Magnetization steps of spins 1/2 and 1 on a 2×6 grid

Sites 1, 2, 5, 6, 7, 8, 11, 12 have spin s = 1/2; sites 3, 4, 9, 10 have spin s = 1. H = Σ J Sᵢ·Sⱼ over 16 bonds:
J = 2 on 1–2, 1–7, 2–8, 5–6, 5–11, 6–12, 7–8, 11–12
J = 1 on 2–3, 3–4, 3–9, 4–5, 4–10, 8–9, 9–10, 10–11
Bound the lowest energy E(S) of each total spin. With M the total Sᶻ, which M are provably the ground state's in H − hM?

Bounds on E(S) are rounded outwards (lower ones down, upper ones up), and the largest ε is rounded up. Gaps, steps and percentages come from the printed numbers.

The polarized state has E(8) = 12×0.5 + 4×1 = 10. A magnon Σ uᵢS⁻ᵢ lowers this by ε if εuᵢ = Σⱼ J sⱼ(uᵢ − uⱼ). Here Σⱼ J sⱼ is 2 on {1,6,7,12}, 3 on {2,5,8,11} and 2.5 on {3,4,9,10}, which leads to ε(ε − 2)²(ε − 4)(ε² − (7/2)ε + 1)(ε² − (7/2)ε + 2)(ε² − (15/2)ε + 12)(ε² − (15/2)ε + 13) = 0. The largest ε is the top root of ε² − (15/2)ε + 12, just under 5.1862. With each spin split into 2s spins 1/2, magnons are bosons whose hard cores and SᶻSᶻ repulsion (J > 0) only raise the energy, so E(8 − k) ≥ 10 − 5.1862k, and ε is the saturation field.

For S = 5, split H − 5M into solvable pieces, whose minima add up to a lower bound. S(A) sums the spins on the sites A, and a ⊗ b → c gives the sizes of two spins and of their sum. M′ is a piece's own M:
  S₁·S₇ − M′ is least at 1/2 ⊗ 1/2 → 0: −0.75 − 1×0 = −0.75; likewise S₆·S₁₂
  S₂·S₈ − M′ is least at 1/2 ⊗ 1/2 → 0: −0.75 − 1×0 = −0.75; likewise S₅·S₁₁
  S₂·S(1,3) − 2M′ is least at 1/2 ⊗ 3/2 → 1: −1.25 − 2×1 = −3.25; likewise S₅·S(4,6), S₈·S(7,9) and S₁₁·S(10,12)
  S(1,8)·S(2,7) − 2M′ is least at 1 ⊗ 1 → 1: −1 − 2×1 = −3; likewise S(5,12)·S(6,11)
  S(3,10)·S(4,9) − 3M′ is least at 2 ⊗ 2 → 2: −3 − 3×2 = −9
Bonds in several pieces get their full J: 2×1 = 2 on 1–2, 1–7, 2–8 (and bonds equivalent by symmetry). The pieces' fields total 2×2 + 1 = 5 on 1, 2, 5, 6, 7, 8, 11, 12; 3 + 2 = 5 on 3, 4, 9, 10. The sum is −2×0.75 − 2×0.75 − 4×3.25 − 2×3 − 9 = −31, so at M = S, E(S) ≥ −31 + 5S.

A moment bound minimizes ⟨H⟩ requiring only ⟨O†O⟩ ≥ 0 for spin polynomials O of a given degree (at degree 3, scalars and vectors on connected sites), and that S² acts as S(S+1) in the moments used. From degree 2 it also uses two facts about a sector's lowest state: ⟨[H, Sᵢ·Sⱼ×Sₖ]⟩ = 0, and ⟨[O, [H, O]]⟩ ≥ 0 for O = Σ c Sᵢ·Sⱼ. At S = 5 the sizes are 21 (<0.1 s), 484 (0.5 s) and 1395 (2 s) moments. Certified bounds on E(S), with the pieces retuned for each S:
S | multiplets | magnons ≥ | pieces ≥ | degree 1 ≥ | degree 2 ≥ | degree 3 ≥ | trial ≤
7 | 11 | 4.813 | 4.500 | −7.751 | 4.746 | 4.813 | 4.814
6 | 58 | −0.373 | −1.000 | −12.081 | −0.175 | −0.037 | −0.012
5 | 194 | −5.559 | −6.000 | −15.769 | −4.380 | −4.195 | −4.147
4 | 457 | −10.745 | −9.632 | −18.826 | −7.805 | −7.586 | −7.517
3 | 791 | −15.931 | −12.364 | −21.262 | −10.581 | −10.347 | −10.248
2 | 1006 | −21.118 | −14.462 | −23.083 | −12.738 | −12.527 | −12.454
1 | 878 | −26.304 | −15.500 | −24.295 | −14.221 | −14.103 | −14.074
0 | 352 | −31.490 | −16.000 | −24.899 | −14.952 | −14.939 | −14.936

Relative to the spectrum's width, about 10 + 14.936 = 24.936, the worst gaps to the trial energies are 66% for magnons (at S = 0), 8.5% for pieces (at S = 3), 50% for degree 1 (at S = 7), 1.3% for degree 2 (at S = 3) and 0.40% for degree 3 (at S = 3).

M = S is lowest wherever its trial energy − hS is below the lower bound − hS′ of every other spin S′. That proves these steps below saturation:
  M = 0 between h = 0 and −14.103 + 14.936 = 0.833
  M = 1 between h = −14.074 + 14.939 = 0.865 and −12.527 + 14.074 = 1.547
  M = 2 between h = −12.454 + 14.103 = 1.649 and −10.347 + 12.454 = 2.107
  M = 3 between h = −10.248 + 12.527 = 2.279 and −7.586 + 10.248 = 2.662
  M = 4 between h = −7.517 + 10.347 = 2.83 and −4.195 + 7.517 = 3.322
  M = 5 between h = −4.147 + 7.586 = 3.439 and −0.037 + 4.147 = 4.11
  M = 6 between h = −0.012 + 4.195 = 4.183 and 4.813 + 0.012 = 4.825
  M = 7 between h = 4.814 + 0.037 = 4.851 and 10 − 4.814 = 5.186
The widest of these, at M = 0, spans 16% of the saturation field. The graph is bipartite, so Lieb–Mattis gives S = 0 at h = 0 without any numerics.